Bounds on the magnetization curve of the mixed-spin (1/2, 1) Heisenberg antiferromagnet on a bond-depleted face-centred cubic lattice, J = (1/2, 1/2, 1)

Spins 1/2 (A sites) and 1 (B sites) sit on an infinite face-centred cubic lattice with 1/3 of its bonds removed. Its 3D cell has four sites (A1, A2, B1, B2), and B1(1,−1,0) is B1 shifted by (1,−1,0) cells. Each cell's 16 bonds form three symmetry classes:
class 1, J₁ = 1/2: A1–B1, A1–B1(1,−1,0), A1–B2, A1–B2(−1,−1,0), A2–B1(0,0,1), A2–B1(1,−1,1), A2–B2, A2–B2(−1,−1,0) (making separate nets)
class 2, J₂ = 1/2: A1–A1(1,0,0), A1–A1(0,1,0), A2–A2(1,0,0), A2–A2(0,1,0) (making sheets)
class 3, J₃ = 1: B1–B1(1,0,0), B1–B1(0,1,0), B2–B2(1,0,0), B2–B2(0,1,0) (making sheets)
H = Σ J Sᵢ·Sⱼ − h Σ Sᶻᵢ counts each bond once, with ħ = 1. Bound the ground-state energy per site e at every h ≥ 0, and the field h* at which all spins become polarized.

Decimal bounds and ranges are rounded outwards (lower ends down, upper ends up). Gaps come from the rounded bounds.

Let c₁, c₂, c₃ be the mean of ⟨S·S⟩ over each class, and m that of ⟨Sᶻ⟩, which by site letter is m = (1/2)m(A) + (1/2)m(B). Then e = c₁ + (1/2)c₂ + c₃ − hm. A piece with total spin T has Tᶻ ≤ T, so any rising line under its levels, plotted against T, is an operator inequality in Tᶻ. Averaged over the piece's symmetry copies, it holds for these means in any state. S₁, S₂, … are a piece's spins as listed, and a sum of spins shares its letter with its quantum number.

The bond A1–B1 has levels −1, 1/2 at T = 1/2, 3/2, so c₁ ≥ max[−1, (3/2)m(A) + (3/2)m(B) − 7/4].
The bond A1–A1(1,0,0) has levels −3/4, 1/4 at T = 0, 1, so c₂ ≥ max[−3/4, 2m(A) − 3/4].
The bond B1–B1(1,0,0) has levels −2, −1, 1 at T = 0, 1, 2, so c₃ ≥ max[−2, 2m(B) − 2, 4m(B) − 3].
(a) On the complete bipartite graph of 2 + 4 sites {B1, B1(1,−1,0), A1, A2(0,0,−1), B1(1,0,0), B1(0,−1,0)}, K = S₁+S₂, L = S₃+S₄+S₅+S₆ and T = K+L give K·L = (1/2)T(T+1) − (1/2)L(L+1) − (1/2)K(K+1). Its lowest level for each T is −6, −8, −6, −3, 1, 6 at T = 0, 1, 2, 3, 4, 5, and Tᶻ averages to 2m(A) + 4m(B). So
  4c₁ + 4c₃ ≥ max[−8, 4m(A) + 8m(B) − 10, 6m(A) + 12m(B) − 12, 8m(A) + 16m(B) − 15, 10m(A) + 20m(B) − 19].
(b) On the eight-arm star {B1, A1, A2(0,0,−1), A1(−1,1,0), A2(−1,1,−1), B1(1,0,0), B1(−1,0,0), B1(0,1,0), B1(0,−1,0)}, K = S₂+…+S₉ and T = S₁+K give S₁·K = (1/2)T(T+1) − (1/2)K(K+1) − 1. Its lowest level for each T is −2, −3, −4, −5, −6, −7, −1, 6 at T = 0, 1, 2, 3, 4, 5, 6, 7, and Tᶻ averages to 4m(A) + 5m(B). So
  4c₁ + 4c₃ ≥ max[−7, 24m(A) + 30m(B) − 37, 28m(A) + 35m(B) − 43].
(c) On the square {A1, A1(1,1,0), A1(1,0,0), A1(0,1,0)} (opposite corners first), K = S₁+S₂, L = S₃+S₄ and T = K+L give K·L = (1/2)T(T+1) − (1/2)L(L+1) − (1/2)K(K+1). Its lowest level for each T is −2, −1, 1 at T = 0, 1, 2, and Tᶻ averages to 4m(A). So
  4c₂ ≥ max[−2, 4m(A) − 2, 8m(A) − 3].

Minimizing e under these, with c₁ ≤ 1/2, c₂ ≤ 1/4, c₃ ≤ 1, |m(A)| ≤ 1/2 and |m(B)| ≤ 1, gives a broken line:
h | optimal c₁, c₂, c₃ | optimal m(A), m(B) | e ≥
0 to 2 | −1/2, −1/2, −5/4 | 0, 3/8 | −2 − (3/16)h
2 to 4 | −1/4, −1/4, −3/2 | 1/4, 1/4 | −15/8 − (1/4)h
4 to 6 | 0, 1/4, −3/2 | 1/2, 1/4 | −11/8 − (3/8)h
6 to 8 | 1/4, 1/4, −1 | 1/2, 1/2 | −5/8 − (1/2)h
8 to 10 | 1/4, 1/4, 0 | 1/2, 3/4 | 3/8 − (5/8)h
above 10 | 1/2, 1/4, 1 | 1/2, 1 | 13/8 − (3/4)h
As e is concave in h, and its slope is at least −3/4, only the corners need proof, each by a positive combination of the inequalities. For example:
  h = 0: e = (c₁ + c₃) + (1/2)c₂ ≥ −7/4 − 1/4 = −2
  h = 6: e = (1/2)(−m(A)) + (1/2)(c₂ − 2m(A)) + (1/2)(2c₁ + 2c₃ − 3m(A) − 6m(B)) ≥ −1/4 − 3/8 − 3 = −29/8
  h = 10: e = (3/2)(−m(A)) + (1/2)(c₂ − 2m(A)) + (1/2)(2c₁ + 2c₃ − 5m(A) − 10m(B)) ≥ −3/4 − 3/8 − 19/4 = −47/8

Trial states give upper bounds. In the cone state the spins have azimuth 0° at A1, 0° at A2, 180° at B1, 180° at B2, advancing by 180°, 180° and 0° per cell along the axes, and one polar angle θ. So e ≤ −(13/8) sin²θ + (13/8) cos²θ − (3/4)h cos θ, which is least at cos θ = (3/26)h, up to 1.
State 1 has all spins up: c₁ = 1/2, c₂ = 1/4, c₃ = 1 and m = 3/4, so e ≤ 13/8 − (3/4)h.

The pieces are added one at a time below. Gaps are relative to 1.625, the size of the trial energy at h = 0. The last column is what the inequalities allow once e is at most the trial energy, before that is rounded.
h | e ≥ from bonds | with (a) | with (b) | with (c) | e ≤ | gap | m over its saturated value
0 | −3.375 | −2.375 | −2.125 | −2.000 | −1.625 (cone) | 23% | ≤ 0.42
2 | −3.375 | −2.625 | −2.500 | −2.375 | −1.798 (cone) | 36% | ≤ 0.61
4 | −3.875 | −2.875 | −2.875 | −2.875 | −2.317 (cone) | 34% | 0.10 to 0.77
6 | −4.375 | −3.625 | −3.625 | −3.625 | −3.182 (cone) | 27% | 0.26 to 0.90
8 | −5.125 | −4.625 | −4.625 | −4.625 | −4.394 (cone) | 14% | 0.51 to 0.99

Above h = 10 the lower bound equals the polarized state's energy, so h* ≤ 10. The cone is lower than that state up to h = 26/3. Small tilts εu, with u = −1, −1, 3, 3 on A1, A2, B1, B2 and reversed with each step along the first or second axis, do better. As Σ(uᵢ − uⱼ)² is 128, 16 and 144 by class, they change a cell's energy by ε²/2 times hΣSᵢuᵢ² − ΣJSᵢSⱼ(uᵢ − uⱼ)² = 19h − 178, which is negative for h < 178/19. So 9.368 ≤ h* ≤ 10.000.